Effective mass along ∇z from the ground state's density, in a tetragonal lattice with space group P4₂/mnm

In the infinite continuum, H = −∇² + (∇²√ρ)/√ρ has ground state √ρ, where

ρ = 1 + 0.35 C₁ + 0.25 C₂
C₁ = cos x cos z + cos y cos z
C₂ = sin 2x sin y + sin x sin 2y

The coordinates are the phases of the reciprocal basis vectors, in which ∇² = ∂x² + ∂y² + 0.75∂z². For small k along ∇z the lowest band is φ|k|². Bound φ = m/m*, which is also a mean-field condensate's superfluid fraction at this density.

Bounds are rounded outwards (lower ones down, upper ones up). Percentages come from the printed numbers.

For periodic u, the state √ρ exp(iκ(z + u)) has energy κ²J, where J = ⟨ρ|∇(z + u)|²⟩ is a mean over the cell. The best u is exact to order κ², so φ = min J/0.75. Subdividing the cell proves 0.14 ≤ ρ ≤ 1.86, so φ ≥ 0.14. By Cauchy–Schwarz, any conserved current also gives a lower bound. A uniform one gives φ ≥ 1/⟨1/ρ⟩ ≥ 0.86, and straight streamlines (Leggett) the mean of each line's harmonic mean, φ ≥ 0.92. At fixed z, ρ averages to 1, so no u(z) improves on φ ≤ 1.

Any u has a residual r = ∇·ρ∇(z + u), and correcting it would lower J by exactly ⟨r (−∇·ρ∇)⁻¹ r⟩. Replacing ρ there by its extremes puts the minimum between J − R/0.14 and J − R/1.86, where R = ⟨r (−∇²)⁻¹ r⟩. These seven waves are needed, with −∇²f = tf:

wave | t | mean square
f₁ = cos x sin z + cos y sin z | 1.75 | 1/2
f₂ = sin x sin y sin z | 2.75 | 1/8
f₃ = sin 2z | 3 | 1/2
f₄ = cos x cos y sin 2z | 5 | 1/8
f₅ = cos 2x sin 2z + cos 2y sin 2z | 7 | 1/2
f₆ = sin 2x sin 2y sin z | 8.75 | 1/8
f₇ = sin 3x sin y sin z + sin x sin 3y sin z | 10.75 | 1/4

∇z·∇C₁ = −0.75 f₁ and ∇z·∇C₂ = 0. So u = 0 has r = −0.2625 f₁ and R = 0.2625²×(1/2)/1.75 ≈ 0.01969, giving 0.812 ≤ φ ≤ 0.986, which gains nothing from below. Next vary u in f₁.

−∇·(C₁∇f₁) = (3/4) f₃ + (5/2) f₄ + (7/8) f₅
−∇·(C₂∇f₁) = −(1/4) f₂ + (11/4) f₆ + (15/8) f₇

With coefficient c₁, J = 0.75 + 0.2625 c₁ + 0.875 c₁². Near its minimum, u = −0.15 f₁ has J ≈ 0.73031 and
r = −0.009375 f₂ + 0.039375 f₃ + 0.13125 f₄ + 0.0459375 f₅ + 0.103125 f₆ + 0.0703125 f₇.
Then R ≈ 0.00111 (its largest parts being 39% from f₄, 23% from f₃ and 14% from f₆), so 0.9631 ≤ φ ≤ 0.9730. The best u has the symmetry of ∇z·∇ρ, and all such waves up to a cutoff give:

symmetrized waves in u | J/0.75 ≤ | φ ≥ | φ ≤ | width/(1 − φ) | time
1 with t ≤ 1.75 | 0.9738 | 0.9631 | 0.9730 | 35% | 0.9 ms
3 with t ≤ 3 | 0.9734 | 0.9650 | 0.9728 | 28% | 0.8 ms
7 with t ≤ 7.75 | 0.9725 | 0.9692 | 0.9723 | 11% | 0.9 ms
16 with t ≤ 13 | 0.97203 | 0.97148 | 0.97199 | 1.8% | 1 ms
36 with t ≤ 23 | 0.97194 | 0.97181 | 0.97193 | 0.43% | 1 ms
80 with t ≤ 39 | 0.971915 | 0.971902 | 0.971914 | 0.043% | 2 ms
176 with t ≤ 67.75 | 0.97191231 | 0.97191141 | 0.97191225 | 0.0030% | 5 ms

So 1.02889947 ≤ m*/m ≤ 1.02890037. Second order in ρ − 1 gives 1 − 0.01969/0.75, which is provably too high, by about 6.5% of 1 − φ. Along ∇x, φ lies in [0.9634, 0.9635], so that direction is heavier.

Changing the modulation gives:

ρ | second order | certified φ
1 + 0.175 C₁ + 0.125 C₂ | 0.9934 | [0.9933, 0.9934]
1 + 0.25 C₂ | 1 | 1
1 + 0.35 C₁ | 0.9738 | [0.9724, 0.9725]